Bose–Hubbard model on the cross-linked ladder at filling 1

Each site of the infinite cross-linked ladder (two legs, with both diagonals in every square) holds any number of bosons, n = b†b. A site has 2 leg bonds, 1 rung bond and 2 diagonal bonds.
H = −Σ_leg K_ij − ½ Σ_rung K_ij − Σ_diagonal K_ij + Σ u_i, with K_ij = b_i†b_j + h.c. and u = 4n(n − 1).
Bound e, the lowest energy per site at mean density ⟨n⟩ = 1.

Bounds and percentage ranges are rounded outwards (lower ends down, upper ends up). Gaps and other percentages come from the printed numbers.

Anderson's bound writes H as a sum of overlapping cluster Hamiltonians h, each at least its lowest level. Single bonds need no chemical potential here. Each h conserves N = Σ n, so small N can be diagonalized (levels at or near the minimum are rounded down, to certified floors). For the tail of large N, h is bounded by a sum of one-site floors, since ±K_ij ≤ n_i + n_j.
A leg bond has h = −K₁₂ + (2/9)(u₁ + u₂). On |1, 1⟩, |2, 0⟩ (symmetrized) it is [0, −2; −2, 16/9]. For N = 0…2 the lowest levels are 0, −1, −1.2998. For whole n the floor is (8/9)n² − (17/9)n ≥ 0.79n − 811/450 on each end, so h ≥ 0.79N − 811/225, which is at least −1.2345 from N = 3 on.
A rung bond has 1/2 times the h of a leg bond.
A diagonal bond has the same h as a leg bond.
So e ≥ −1.2998 + 1/2 × (−0.6499) − 1.2998 ≥ −2.925.

For the star of bonds around a site, let h be 0.58u − 0.78n at the centre, plus the mean of 0.19u − K over its 2 leg neighbours, plus 0.04u + 0.06n − 0.25K for its rung neighbour, plus the mean of 0.19u − K over its 2 diagonal neighbours. For N = 0…9 the lowest levels are 0, −1.491, −2.124, −2.542, −2.804, −2.932, −2.9396, −2.822, −2.58, −2.218, and none is below −1.737 from there to N = 12. For whole n the floor is 2.32n² − 5.35n ≥ n − 4.03 on the centre, 0.38n² − 0.88n ≥ n − 2.24 on each of 2 tips, 0.16n² − 0.35n ≥ n − 2.84 on one tip and 0.38n² − 0.88n ≥ n − 2.24 on each of 2 tips, so h ≥ N − 15.83, which is at least −2.83 from N = 13 on. The stars add up to H with u replaced by u − 0.72n, so e ≥ 0.72 − 2.9396 ≥ −2.220.

Trial states bound e from above. The best Gutzwiller product of one-site states that was found has probabilities P(0), P(1), … ≈ 0.210, 0.594, 0.182, 0.014, <0.001, … with |⟨b⟩| = 0.91. From its unrounded amplitudes, on-site energy 1.8025 and hopping −3.7202 give e ≤ −1.917. Products of clusters of 2 sites, holding 1/2 of the diagonal bonds, give −1.935. Matrix-product states of bond dimension 2, 4, 8 and 12 give −2.023, −2.061, −2.069 and −2.070.

In the table, a cluster's bonds first have equal weights within a class, each with its share of its ends. Then each u, n and bond gets its own weight. The chemical potential is optimized for every entry. Sectors up to the listed N (lower for a row's smaller clusters) are certified one by one, on symmetric states, which hold the lowest level by Perron–Frobenius. A double star is a bond and every bond that touches it. A star's rim is the bonds among its tips. 'With all neighbours' adds every adjacent site, and all bonds among them. A 4-clique is four mutually bonded sites, and also counts as two triangles on one bond. An asterisk means that the tail's floor is reached, so a higher N could do better. Gaps from the reweighted bounds to −2.070 are relative to T = 3.76, the size of the hopping energy in the matrix-product state.
clusters | sites | N ≤ | states in the largest sector | e ≥ (equal) | e ≥ (reweighted) | gap | seconds
bonds | 2, 2, 2 | 24 | 13 | −2.925 | −2.925 | 23% | 0.2
triangles | 3 | 6 | 28 | −2.561 | −2.551 | 13% | 0.07
4-cliques | 4 | 8 | 45 | −2.394 | −2.394 | 8.6% | 0.03
two triangles on one bond | 4, 4, 4 | 8 | 95 | −2.396 | −2.394 | 8.6% | 0.3
stars | 6 | 13 | 2856 | −2.230 | −2.220 | 4.0% | 1
stars with their rims | 6 | 11 | 1120 | −2.231 | −2.219 | 4.0% | 0.3
double stars | 8, 6, 8 | 14 | 58200 | −2.267* | −2.201* | 3.5% | 24
triangles with all neighbours | 8 | 17 | 86526 | −2.175 | −2.156 | 2.3% | 26
bonds with all neighbours | 8, 6 | 17 | 86526 | −2.197 | −2.156 | 2.3% | 27

Once averaged over the lattice's symmetries, a state has the same ⟨n⟩, ⟨u⟩ and ⟨K⟩ throughout each class, and reweighting exploits that. The optimum of the equally weighted triangles with all neighbours has these uncertified averages:
part | averages | its best share of the class's u or K
α: 4 sites of degree 5 | ⟨n⟩ = 1.00, ⟨u⟩ = 1.67 | 0.82
β: 4 sites of degree 3 | ⟨n⟩ = 1.00, ⟨u⟩ = 1.57 | 0.18
2 rung bonds α–α | ⟨K⟩ = 1.67 | 1.00
2 diagonal bonds α–α | ⟨K⟩ = 1.67 | 0.50
4 leg bonds α–β | ⟨K⟩ = 1.71 | 0.50
2 leg bonds α–α | ⟨K⟩ = 1.67 | 0.50
4 diagonal bonds α–β | ⟨K⟩ = 1.71 | 0.50
2 rung bonds β–β | ⟨K⟩ = 1.69 | <0.01
After reweighting, ⟨u⟩ = 1.65 on sites, ⟨K⟩ = 1.67 to 1.71 on rung bonds, ⟨K⟩ = 1.69 on diagonal bonds and ⟨K⟩ = 1.69 on leg bonds. Leaving the weights of n, of u or of the bonds unoptimized gives −2.161, −2.173 or −2.173. With all weights free, also making equivalent sites agree on every P(n) up to n = 4 adds nothing visible. At the reweighted optimum (−2.156) the 8-site cluster has N = 8, and P(n) ≈ 0.196, 0.619, 0.175, 0.010, <0.001, … on a site of degree 5, against 0.200, 0.612, 0.177, 0.011, <0.001, … in the matrix-product state. Thus −2.156 ≤ e ≤ −2.070, and the Gutzwiller bound is too high by 4.0% to 6.4% of T.

With the hopping scaled by s, using reweighted stars with their rims:
s | e ≥ | Gutzwiller e ≤ | its largest |⟨b⟩|
1/4 | −0.096 | 0.000 | 0
1/2 | −0.531 | −0.289 | 0.73
3/4 | −1.301 | −1.029 | 0.86
5/4 | −3.204 | −2.875 | 0.93
3/2 | −4.226 | −3.874 | 0.95
2 | −6.331 | −5.943 | 0.97
As e is concave in s, the true hopping energy at s = 1 is at least (−6.331 + 2.07)/1 = −4.261 and at most (−2.07 + 0.531)/0.5 = −3.078.